Classical Heisenberg spins on the hcp lattice, with J₁, J₁′, J₂, J₄ and J₄′

The infinite hcp lattice consists of the integer points (x, y, z) with x − y ≡ 0 mod 3 for even z and x − y ≡ 1 mod 3 for odd z, with metric R² = x² + xy + y² + 2z². Each site has a classical unit vector S in three dimensions, and H = Σ J Sᵢ·Sⱼ, counting each pair once, with couplings labelled by symmetry class.

class | R² | example | pairs per site
1 | 3 | (0,0,0) to (1,1,0), Δz = 0 | 3
1′ | 3 | (0,0,0) to (1,0,1), Δz = ±1 | 3
2 | 6 | (0,0,0) to (0,2,1) | 3
4 | 9 | (0,0,0) to (2,1,1), Δz = ±1 | 6
4′ | 9 | (0,0,0) to (3,0,0), Δz = 0 | 3

Bound the ground-state energy per site, E₀, for (J₁, J₁′, J₂, J₄, J₄′) = (6, 4, 1, 2, −1), (8, 8, −1, −3, 4), (20, 20, 11, 7, 3) and (10, −7, 1, 6, −3).

Decimal bounds are rounded outwards (lower ones down, upper ones up). Gaps come from the printed bounds.

The Luttinger–Tisza method relaxes |S| = 1 on every site to ⟨|S|²⟩ = 1 on average. The energy is then a quadratic form in Fourier modes, so E₀ ≥ min λ(k), where λ is the lowest eigenvalue of Λ = ½ Σ J e^(ik·r), summed over the separations r from one sublattice to another. Here k·r = ux + vy + wz, and the sublattices are those of (0,0,0) and (1,0,1). The nonzero upper entries are
Λ₁₁ = Λ₂₂ = J₁(cos(2u−v) + cos(u+v) + cos(u−2v)) + J₄′(cos 3u + cos(3u−3v) + cos 3v)
Λ₁₂ = (1/2)J₁′(e^(i(u+w)) + e^(i(u−w)) + e^(i(−v+w)) + e^(i(−v−w)) + e^(i(−u+v+w)) + e^(i(−u+v−w))) + (1/2)J₂(e^(i(2u−2v+w)) + e^(i(2u−2v−w)) + e^(i(2v+w)) + e^(i(2v−w)) + e^(i(−2u+w)) + e^(i(−2u−w))) + (1/2)J₄(e^(i(3u−v+w)) + e^(i(3u−v−w)) + e^(i(2u+v+w)) + e^(i(2u+v−w)) + e^(i(u−3v+w)) + e^(i(u−3v−w)) + e^(i(−u−2v+w)) + e^(i(−u−2v−w)) + e^(i(−2u+3v+w)) + e^(i(−2u+3v−w)) + e^(i(−3u+2v+w)) + e^(i(−3u+2v−w)))

Symmetric points of the zone, with some exact eigenvalues, are:
k₁ = (0°, 0°, 0°): 3J₁ − 3J₁′ − 3J₂ − 6J₄ + 3J₄′, 3J₁ + 3J₁′ + 3J₂ + 6J₄ + 3J₄′
k₂ = (0°, 0°, 90°): 3J₁ + 3J₄′ (×2)
k₃ = (120°, 0°, 0°): (6J₄′ − 3J₁)/2 (×2)
k₄ = (60°, −60°, 0°): 3J₂ − J₁ − J₁′ − 2J₄ − J₄′, J₁′ + 2J₄ − J₁ − 3J₂ − J₄′
k₅ = (120°, 0°, 90°): (6J₄′ − 3J₁)/2 (×2)
k₆ = (120°, 60°, 90°): −J₁ − J₄′ (×2)

For (6, 4, 1, 2, −1), in terms of each class's mean C = ⟨Sᵢ·Sⱼ⟩, the energy per site is E = 18C₁ + 12C₁′ + 3C₂ + 12C₄ − 3C₄′ ≥ −48. A squared sum of the spins a, b, c, … of a cluster is never negative, and averaging it over the cluster's symmetry images constrains these means. Brackets give the classes of its pairs. Elaborate squares can do better than simple ones, but are listed only where they match the best bound from λ.
On the rectangle a (0,0,0), b (3,0,0), c (−1,2,0), d (2,2,0) [ac, bd in class 1; ab, cd in 4′; ad, bc in a further class 6, with R² = 12], ⟨|a − b + c − d|²⟩ = 4 + 4C₁ − 4C₄′ − 4C₆, so 1 + C₁ − C₄′ − C₆ ≥ 0. On the 6-site cluster a (0,0,0), b (1,1,0), c (−1,2,0), d (0,−1,1), e (1,0,1), f (2,1,1) [ab, ac, bc, de, ef in 1; ad, ae, be, bf in 1′; ce in 2; af, bd, cd, cf in 4; df in 6], ⟨|a + b + c + d + e + f|²⟩ = 6 + 10C₁ + 8C₁′ + 2C₂ + 8C₄ + 2C₆, so 3 + 5C₁ + 4C₁′ + C₂ + 4C₄ + C₆ ≥ 0. Adding these two cancels C₆ and leaves L₁ = 4 + 6C₁ + 4C₁′ + C₂ + 4C₄ − C₄′ ≥ 0. So E + 12 = 3L₁ ≥ 0.
In floating point, λ = −12, 15, −12, −10, −12, −5 at the symmetric points. The least found is −12, at k₁, k₃ and k₅.
Coplanar spins at azimuth k·r + φ on the site at r (one φ for each sublattice), with k = (120°, 0°, 0°), φ = (0°, 180°), all at polar angle 90° (as whenever none is given), have C = (−1/2, 0, 0, 0, 1) and E = −12. So E₀ = −12. Relative to the size of the upper bound, the gaps were 300% (bonds) and 0 (squares). The lower bound used only ⟨|S|²⟩ = 1, so it holds for every mode. The uniform mode has eigenvalue 42, so at magnetization M, E ≥ −12 + 54M², and a field h ≥ 108, which adds −hM, saturates the spins.

For (8, 8, −1, −3, 4), E = 24C₁ + 24C₁′ − 3C₂ − 18C₄ + 12C₄′ ≥ −81.
On (0,0,0), (3,0,0), (0,3,0) [all pairs in class 4′], ⟨|a + b + c|²⟩ = 3 + 6C₄′, so L₂ = 1 + 2C₄′ ≥ 0.
On the regular tetrahedron a (2,−1,0), b (0,0,0), c (1,1,0), d (1,0,1) [ab, ac, bc in 1; ad, bd, cd in 1′], ⟨|a + b + c + d|²⟩ = 4 + 6C₁ + 6C₁′, so L₃ = 2 + 3C₁ + 3C₁′ ≥ 0.
On a (2,−1,0), b (0,0,0), c (3,0,0), d (1,0,1), e (0,2,1) [ab, ac, de in 1; ad, bd in 1′; be, cd in 2; ae, ce in 4; bc in 4′], L₄ = ⟨|a + b + c + d − e|²⟩ = 5 + 2C₁ + 4C₁′ − 4C₄ + 2C₄′ ≥ 0.
On the tetrahedron a (2,−1,0), b (0,0,0), c (3,0,0), d (0,2,1) [ab, ac in 1; bd in 2; ad, cd in 4; bc in 4′], ⟨|a + b + c − d|²⟩ = 4 + 4C₁ − 2C₂ − 4C₄ + 2C₄′, so L₅ = 2 + 2C₁ − C₂ − 2C₄ + C₄′ ≥ 0. So E + 61/2 = (3/2)L₂ + 4L₃ + 3L₄ + 3L₅ ≥ 0.
Here λ = 33, 36, 0, −17, 0, −12 at the symmetric points. The least found is −27.8398, at k = (42.9°, −42.9°, 0°). A grid of N steps along each reciprocal period misses at most B(2π/N)²/8, where B sums bounds on Λ's second derivatives in those phases. With B = 653/4, the grids N = 8, 64, 8192 (refined only where needed, in interval arithmetic) have the least λ = −27.5569, −27.8362, −27.8398, and so prove E₀ ≥ −40.2, −28.04, −27.8399, in 0.8 s.
Coplanar spins with k = (42.9°, −42.9°, 0°), φ = (0°, −169.6°) have C = (−0.08350, −0.48244, 0.16508, 0.43820, −0.48954) and E ≤ −27.8398. So −27.8399 ≤ E₀ ≤ −27.8398. The gaps were 191% (bonds), 9.6% (squares) and 0.00036% (Luttinger–Tisza, all from the grid and rounding).

For (20, 20, 11, 7, 3), E = 60C₁ + 60C₁′ + 33C₂ + 42C₄ + 9C₄′ ≥ −204.
On the square a (0,0,0), b (1,1,0), c (−1,1,1), d (0,2,1) [ab, cd in 1; ac, bd in 1′; ad, bc in 2], ⟨|a + b + c + d|²⟩ = 4 + 4C₁ + 4C₁′ + 4C₂, so L₆ = 1 + C₁ + C₁′ + C₂ ≥ 0.
On the tetrahedron a (0,0,0), b (−2,1,0), c (1,0,1), d (0,2,1) [ab, cd in 1; ac in 1′; ad in 2; bc, bd in 4], ⟨|a + b + c + d|²⟩ = 4 + 4C₁ + 2C₁′ + 2C₂ + 4C₄, so L₇ = 2 + 2C₁ + C₁′ + C₂ + 2C₄ ≥ 0.
On the tetrahedron a (0,0,0), b (0,3,0), c (1,0,1), d (0,2,1) [cd in 1; ac, bd in 1′; ad in 2; bc in 4; ab in 4′], ⟨|a + b + c + d|²⟩ = 4 + 2C₁ + 4C₁′ + 2C₂ + 2C₄ + 2C₄′, so L₈ = 2 + C₁ + 2C₁′ + C₂ + C₄ + C₄′ ≥ 0.
On a (0,0,0), b (1,1,0), c (1,0,1), d (2,1,1), e (0,2,1) [ab, cd, ce, de in 1; ac, bc, bd, be in 1′; ae in 2; ad in 4], ⟨|2a + 2b + 2c + d + e|²⟩ = 14 + 18C₁ + 24C₁′ + 4C₂ + 4C₄, so L₉ = 7 + 9C₁ + 12C₁′ + 2C₂ + 2C₄ ≥ 0. So E + 66 = (39/8)L₆ + (117/8)L₇ + 9L₈ + (15/8)L₉ + (3/4)(1 + C₂) ≥ 0.
Here λ = −66, 69, −21, −24, −21, −23 at the symmetric points. The least found is −66, at k₁.
Collinear spins with k = (0°, 0°, 0°), φ = (0°, 180°) have C = (1, −1, −1, −1, 1) and E = −66. So E₀ = −66. The gaps were 209% (bonds) and 0 (squares).

For (10, −7, 1, 6, −3), E = 30C₁ − 21C₁′ + 3C₂ + 36C₄ − 9C₄′ ≥ −99.
On the tetrahedron a (0,0,0), b (1,1,0), c (−1,2,0), d (0,−1,1) [ab, ac, bc in 1; ad in 1′; bd, cd in 4], ⟨|a + b + c + d|²⟩ = 4 + 6C₁ + 2C₁′ + 4C₄, so L₁₀ = 2 + 3C₁ + C₁′ + 2C₄ ≥ 0.
On the regular octahedron a (0,0,0), b (1,1,0), c (−1,2,0), d (1,0,1), e (−1,1,1), f (0,2,1) [ab, ac, bc, de, df, ef in 1; ad, ae, bd, bf, ce, cf in 1′; af, be, cd in 2], ⟨|d + e + f − a − b − c|²⟩ = 6 + 12C₁ − 12C₁′ − 6C₂, so L₁₁ = 1 + 2C₁ − 2C₁′ − C₂ ≥ 0.
On the rectangle a (2,−1,0), b (0,0,0), c (2,1,1), d (0,2,1) [ab, cd in 1; ac, bd in 2; ad, bc in 4], ⟨|a + b + c + d|²⟩ = 4 + 4C₁ + 4C₂ + 4C₄, so L₁₂ = 1 + C₁ + C₂ + C₄ ≥ 0.
On (0,0,0), (−1,2,0), (2,1,1) [ab in 1; ac, bc in 4], L₁₃ = ⟨|a + b + c|²⟩ = 3 + 2C₁ + 4C₄ ≥ 0.
On the tetrahedron a (0,0,0), b (0,3,0), c (1,0,1), d (−1,1,1) [cd in 1; ac, ad in 1′; bc, bd in 4; ab in 4′], ⟨|b + c + d − a|²⟩ = 4 + 2C₁ − 4C₁′ + 4C₄ − 2C₄′, so L₁₄ = 2 + C₁ − 2C₁′ + 2C₄ − C₄′ ≥ 0. So E + 474/13 = (27/13)L₁₀ + (33/13)L₁₁ + (72/13)L₁₂ + (27/13)L₁₃ + 9L₁₄ ≥ 0.
Here λ = 3, 21, −24, −9, −24, −7 at the symmetric points. The least found is −33, at k = (90°, 0°, 0°). With B = 653/3, the grids N = 8, 64, 8192 each have the least λ = −33, and so prove E₀ ≥ −49.8, −33.27, −33.0001, in 0.7 s.
Coplanar spins with k = (90°, 0°, 0°), φ = (0°, 0°) have C = (−1/3, 1/3, −1/3, −1/3, 1/3) and E = −33. So −33.0001 ≤ E₀ ≤ −33. The gaps were 200% (bonds), 10% (squares) and 0.00030% (Luttinger–Tisza, all from the grid and rounding).